Casimir inequalities for the spin-(½, 1) Heisenberg ladder with second-neighbour leg bonds

Each cell n ∈ ℤ has spins aₙ and bₙ of lengths ½ and 1 (ħ = 1), and

H = Σₙ [2 (aₙ·aₙ₊₁ + bₙ·bₙ₊₁ + aₙ·bₙ) + aₙ·aₙ₊₂ + bₙ·bₙ₊₂].

Bound the ground-state energy per cell, e, in exact rationals by adding angular momenta.

Bounds and percentage ranges are rounded outwards (lower ends down, upper ends up), but a fraction's decimal after ≈ is rounded to the nearest. The gap and percentages come from the printed bounds.

Averaged over n, let x = ⟨aₙ·aₙ₊₁⟩, y = ⟨bₙ·bₙ₊₁⟩, z = ⟨aₙ·bₙ⟩, u = ⟨aₙ·aₙ₊₂⟩ and v = ⟨bₙ·bₙ₊₂⟩, so that e = 2x + 2y + 2z + u + v. A block here is two groups of spins, with one coupling inside each and one between them. The pairs in a group of total length A add up to [A(A + 1) − Σs(s + 1)]/2, and groups of lengths A ≥ B have a scalar product in [−B(A + 1), AB]. A block's lowest level, averaged over its images under the lattice's symmetries, is a linear inequality on the means, and a linear program combines these.

Single bonds give x ≥ −3/4, y ≥ −2, z ≥ −1, u ≥ −3/4 and v ≥ −2, so e ≥ −3/2 − 4 − 2 − 3/4 − 2 = −41/4 = −10.25.

Blocks of three spins:
- (a₁ + a₂ + a₃)² ≥ 3/4 (spin ½ or more) puts its three pairs' sum at or above (3/4 − 3×3/4)/2, so 2x + u ≥ −3/4 (the last optimum had −9/4).
- (b₁ + b₂ + b₃)² ≥ 0 puts its three pairs' sum at or above (0 − 3×2)/2, so 2y + v ≥ −3 (was −6).
Then e = (2x + u) + (2y + v) + 2z ≥ −3/4 − 3 − 2 = −23/4 = −5.75. An optimal point is x = −1/4, y = −1, z = −1, u = −1/4, v = −1.

Blocks of four spins:
- With b₂ + b₃ of length 0, 1 or 2, (b₁ + b₄)·(b₂ + b₃) + 3 b₂·b₃ is at least 0 − 6 = −6, −3 − 3 = −6 or −6 + 3 = −3, so 5y + 2v ≥ −6 (was −7).
- With b₂ + b₃ of length 0, 1 or 2, 2 (b₁ + b₄)·(b₂ + b₃) + 3 b₂·b₃ is at least 0 − 6 = −6, −6 − 3 = −9 or −12 + 3 = −9, so 7y + 4v ≥ −9 (was −11).
Then e = (2x + u) + (1/6)(5y + 2v) + (1/6)(7y + 4v) + 2z ≥ −3/4 − 1 − 3/2 − 2 = −21/4 = −5.25. An optimal point is x = −1/4, y = −1, z = −1, u = −1/4, v = −1/2. Such blocks of five or six gain nothing in x, y, z, u and v alone.

Bring in the uncoupled p = ⟨aₙ·bₙ₊₁ + bₙ·aₙ₊₁⟩/2, which must cancel in the end:
- With a₁ + b₂ + a₃ of length 0, 1 or 2, 4 a₂·(a₁ + b₂ + a₃) + a₁·b₂ + a₁·a₃ + b₂·a₃ is at least 0 − 7/4 = −7/4, −4 − 3/4 = −19/4 or −6 + 5/4 = −19/4, so 8x + 4z + u + 2p ≥ −19/4.
- With b₂ + b₃ of length 0, 1 or 2, (b₂ + b₃)·(b₁ + a₂ + a₃ + b₄) + 2 b₂·b₃ is at least 0 − 4 = −4, −4 − 2 = −6 or −8 + 2 = −6, so 2y + z + v + p ≥ −3.
- With a₁ + a₃ of length 0 or 1, −b₂·(a₁ + a₃) + a₁·a₃ is at least 0 − 3/4 = −3/4 or −1 + 1/4 = −3/4, so u − 2p ≥ −3/4.
Then e = (1/4)(8x + 4z + u + 2p) + (2y + z + v + p) + (3/4)(u − 2p) ≥ −19/16 − 3 − 9/16 = −19/4 = −4.75. An optimal point is x = −3/20, y = −17/20, z = −1, u = −3/20, v = −3/5, p = 3/10.

Bring in the uncoupled q = ⟨aₙ·bₙ₊₂ + bₙ·aₙ₊₂⟩/2, which must cancel in the end:
- (a₁ + b₁ + a₂ + b₂ + a₃ + b₃)² ≥ 3/4 (spin ½ or more) puts its 15 pairs' sum at or above (3/4 − 3×3/4 − 3×2)/2, so 2x + 2y + 3z + u + v + 4p + 2q ≥ −15/4.
- With a₂ + b₂ + b₃ of length ½, 3/2 or 5/2, 3 (b₁ + a₃ + b₄)·(a₂ + b₂ + b₃) + 7 (a₂·b₂ + a₂·b₃ + b₂·b₃) is at least −21/4 − 14 = −77/4, −63/4 − 7/2 = −77/4 or −105/4 + 14 = −49/4, so 3x + 13y + 10z + 6v + 13p + 3q ≥ −77/4.
- With a₂ + a₃ of length 0 or 1, −b₁·(a₂ + a₃) + a₂·a₃ is at least 0 − 3/4 = −3/4 or −1 + 1/4 = −3/4, so x − p − q ≥ −3/4.
- With b₁ + b₃ of length 0, 1 or 2, −4 a₂·(b₁ + b₃) + b₁·b₃ is at least 0 − 2 = −2, −2 − 1 = −3 or −4 + 1 = −3, so v − 8p ≥ −3.
Then e = (4/11)(2x + 2y + 3z + u + v + 4p + 2q) + (1/11)(3x + 13y + 10z + 6v + 13p + 3q) + (x − p − q) + (1/132)(5y + 2v) + (1/132)(7y + 4v) + (7/11)(u − 2p) + (1/22)(v − 8p) ≥ −15/11 − 7/4 − 3/4 − 1/22 − 3/44 − 21/44 − 3/22 = −101/22 ≈ −4.5909. An optimal point is x = −53/176, y = −1, z = −15/22, u = −1/8, v = −1/2, p = 5/16, q = 3/22.

All two-group blocks of up to six among nine consecutive spins (ordered a₁, b₁, a₂, …), with 13 unknowns, give e ≥ −4.5070 from 13 inequalities, a separate certificate that is not printed. The uncoupled p and q were picked with hindsight, by trying subsets of the means in this program's certificate.

From above, take products of blocks in which two groups at full length are coupled to their least total spin. The projection theorem gives the moments, and a bond between blocks has their product. Periods of 1, 2, 3 and 4 cells were searched.
- Single spins, repeated every two cells: point a₁, b₂ up and b₁, a₂ down. Then x = −1/4, y = −1, z = −1/2, u = 1/4 and v = 1, so e ≤ −9/4 = −2.25.
- Pairs, repeated every two cells: couple a₁ with a₂ to a singlet, so that ⟨a₁·a₂⟩ = −3/4; couple b₁ with b₂ to a singlet, so that ⟨b₁·b₂⟩ = −2. Then x = (−3/4 + 0)/2 = −3/8, y = (−2 + 0)/2 = −1, z = 0, u = 0 and v = 0, so e ≤ −11/4 = −2.75.
- Up to four spins, repeated every two cells: couple a₁ + b₂ (spin 3/2) with b₁ + a₂ (spin 3/2) to a singlet, so that, for example, ⟨a₁·a₂⟩ = −5/12, ⟨b₁·b₂⟩ = −5/3 and ⟨a₁·b₁⟩ = −5/6. Then x = (−5/12 + 0)/2 = −5/24, y = (−5/3 + 0)/2 = −5/6, z = −5/6, u = 0 and v = 0, so e ≤ −15/4 = −3.75.

Numerically, locally translation-invariant density matrices on 9 spins certify e ≥ −4.113 (1 s for the best cluster tried), and a matrix-product state of bond dimension 32 certifies e ≤ −4.011 (1 s). The gap between the rational bounds −4.5070 (from all two-group blocks) and −15/4 is 0.757, about 19% of |e| ≈ 4.011. By the numerical bounds, the rational lower bound's own error is 52 to 66% of that gap.

The matrix-product state has x = −0.236, y = −0.915, z = −0.810, u = −0.019, v = −0.070, p = 0.316 and q = 0.014 (uncertified). Its excess over −101/22 is the sum of each inequality's slack times its multiplier:

inequality | slack | multiplier | product
2x + 2y + 3z + u + v + 4p + 2q ≥ −15/4 | 0.221 | 4/11 | 0.080
3x + 13y + 10z + 6v + 13p + 3q ≥ −77/4 | 2.277 | 1/11 | 0.207
x − p − q ≥ −3/4 | 0.184 | 1 | 0.184
5y + 2v ≥ −6 | 1.285 | 1/132 | 0.010
7y + 4v ≥ −9 | 2.315 | 1/132 | 0.018
u − 2p ≥ −3/4 | 0.099 | 7/11 | 0.063
v − 8p ≥ −3 | 0.402 | 1/22 | 0.018

These products, from the rounded means, add up to 0.580.

With coupling J on the u and v bonds, e = 2x + 2y + 2z + Ju + Jv. Keep to coupled pairs. Other blocks then matter too, and give x + z ≥ −5/4, 2x + z ≥ −3/2, 2y + z ≥ −7/2, z + u ≥ −5/4, z + 2v ≥ −7/2, z + 2u ≥ −3/2, v ≥ −3/2 and u ≥ −1/2.

J | optimal x, y, z, u, v | e ≥
0 to 4/5 | −1/4, −5/4, −1, −1/4, 1/8 | −5 − (1/8)J
4/5 to 8/7 | −1/4, −1, −1, −1/4, −1/2 | −9/2 − (3/4)J
8/7 to 43/14 | −1/4, −4/7, −1, −1/4, −5/4 | −51/14 − (3/2)J
43/14 to 8 | −1/8, −3/7, −1/2, −1/2, −3/2 | −59/28 − 2J